Three protons and three neutrons in the 0d5/2 shell with pairing and a quadrupole force: bounds on the lowest T = 0 level

Three protons and three neutrons occupy one j = 5/2 orbit, a finite basis of 12 states, as in the simplest model of ²²Na on a ¹⁶O core. In MeV,
H = −5 n₀ − 0.66 n₁ − 0.1 n₂ + 0.41 n₃ + 0.5 n₄ − 0.36 n₅,
where n_J counts the pairs of angular momentum J = 0, …, 5 (isospin 1 for even J, 0 for odd). The pair energies are those of a quadrupole–quadrupole attraction, rounded, with a further 4 MeV of attraction for J = 0. Bound E, the lowest of the 19 levels with isospin T = 0 and any total spin I.

After allowing for any numerical error, bounds are rounded outwards (lower ones down, upper ones up), and the certificate's collected terms down. Gaps and percentages come from the printed numbers.

⟨H⟩ depends only on the mean n_J ≥ 0, so minimizing it under any conditions that every state obeys bounds E from below. There are 6·5/2 = 15 pairs, so E ≥ 15·(−5) = −75. Written as a sum over pairs, T² fixes Y = n₀ + n₂ + n₄ at T(T + 1)/2 + 3·6·4/8 = 9. These sum rules give −48.96, at n₀ = 9 and n₁ = 6.

The square of the rank-k multipole operator (k = 1, …, 5) can't be negative. Recoupled into pairs, it is G_k = 6 + 2 Σ R_k(J) n_J ≥ 0, with R_k(J) = −6(−1)^J{5/2 5/2 J; 5/2 5/2 k} (a 6j symbol). The isovector one (k ≥ 1) is G′_k = 18 + 2 (Σ_(J even) − 3 Σ_(J odd)) R_k(J) n_J ≥ 0. The SO(5) quasi-spin Casimir gives n₀ = [(6 − v)(12 − v)/4 + t(t + 1)]/6 at seniority v and reduced isospin t. State counting allows (v, t) = (2, 0), (4, 1) and (6, 0), with n₀ = 5/3, 1 and 0, so n₀ ≤ 5/3.

Of these 11 inequalities the minimum violates five. Each step imposes the violated one that raises the bound most. Only the closest runners-up are named, and bounds come from the unrounded minima.
1. Imposing n₀ ≤ 5/3 gives E ≥ −13.03, at n₀ = 5/3, n₁ = 6 and n₂ = 22/3. In its place, G₃ (which was −16) would give −29.58, G₁ (which was −23) would give −38.91 and G₅ (which was −3.4) would give −39.31.
2. G₁ = 6 − (70 n₀ + 62 n₁ + 46 n₂ + 22 n₃ − 10 n₄ − 50 n₅)/35 is −17.6 there. Imposing G₁ ≥ 0 gives E ≥ −11.38, at n₀ = 5/3, n₁ = 1/2, n₂ = 22/3 and n₅ = 11/2. In its place, G′₅ (which was −16) would give −11.89 and G′₂ (which was −0.86) would give −12.89.
3. G′₁ = 18 − (70 n₀ − 186 n₁ + 46 n₂ − 66 n₃ − 10 n₄ + 150 n₅)/35 is −15.9 there. Imposing G′₁ ≥ 0 gives E ≥ −10.26, at n₀ = 5/3, n₁ ≈ 1.74, n₂ ≈ 4.85, n₄ = 139/56 and n₅ ≈ 4.26. In its place, G₅ (which was −1.8) would give −10.78.
Now all 11 hold. For a certificate, subtract the conditions with rounded multipliers, collect terms, and give all 15 pairs the lowest coefficient:
H ≥ H − 4.643 (5/3 − n₀) − 0.3047 G₁ − 0.07031 G′₁ − 0.8868 (Y − 9)
≥ −2.8510 − 0.4938 n₀ − 0.4939 n₁ − 0.4940 n₂ + 0.4689 n₃ − 0.4940 n₄ − 0.4940 n₅
≥ −2.8510 − 15·0.4940 ≥ −10.27. The unrounded certificate, which isn't printed, proves the stronger −10.26.
Leaving out one group at a time, the linear program falls to −16.09 without seniority, to −11.89 without the odd-rank G_k and to −10.78 without the G′_k, and can spare the even-rank G_k.

Trial states in this sector bound E from above. The best T = 0 vector in 48 determinants (50 ms), with n_J ≈ 1.64, 1.65, 2.62, 1.80, 4.74, 2.55, gives E ≤ −7.35. The best vector's excess of 2.92 MeV over −10.27 comes from the certificate's terms (multiplier times value in the unrounded state), led by 0.9629·1.80 for n₃ (59%), 0.07031·13.9 for G′₁ (33%), 4.643·0.0277 for (5/3 − n₀) (4%) and 0.3047·0.229 for G₁ (2%). The other 2% is rounding.

For O of the form a†a†a† (T1) or a†a†a (T2), the three-body terms of O†O + OO† ≥ 0 cancel, which leaves 25 matrix conditions on the n_J, of size ≤ 6. Step 3 violates 14, above all T2 at rank 3/2 and isospin 3/2. That one implies 33 n₀ + 56 n₁ + 14 n₂ + 131 n₃ + 45 n₄ − 125 n₅ ≥ 0, where step 3 has −200, and this cut alone gives −9.52. With all 25, a minimum (uncertified) has n_J ≈ 1.67, 1.57, 3.15, 0.86, 4.18, 3.57.
conditions | E ≥ | gap | time
sum rules | −48.96 | 709% | <1 ms
linear program | −10.26 | 50% | <1 ms
+ T1 | −8.67 | 22% | 20 ms
+ T2 | −8.53 | 20% | 40 ms
Gaps to the upper bound are shares of the 5.87 MeV of binding below −1.48, the mean energy of all T = 0 states. So −8.53 ≤ E ≤ −7.35 MeV, with the lower bound from the T2 row, whose own certificate isn't printed.

For 6 nucleons, each isospin has its own value of Y, and so its own two lower bounds and upper bound:
T | levels | linear program | + T1, T2 | E ≤
0 | 19 | −10.26 | −8.53 | −7.35
1 | 23 | −13.95 | −12.19 | −12.15
2 | 5 | −4.46 | −3.56 | −2.50
3 | 1 | −1.00 | −1.00 | −0.99
This proves that T = 1 lies lowest, by at least 3.62 MeV.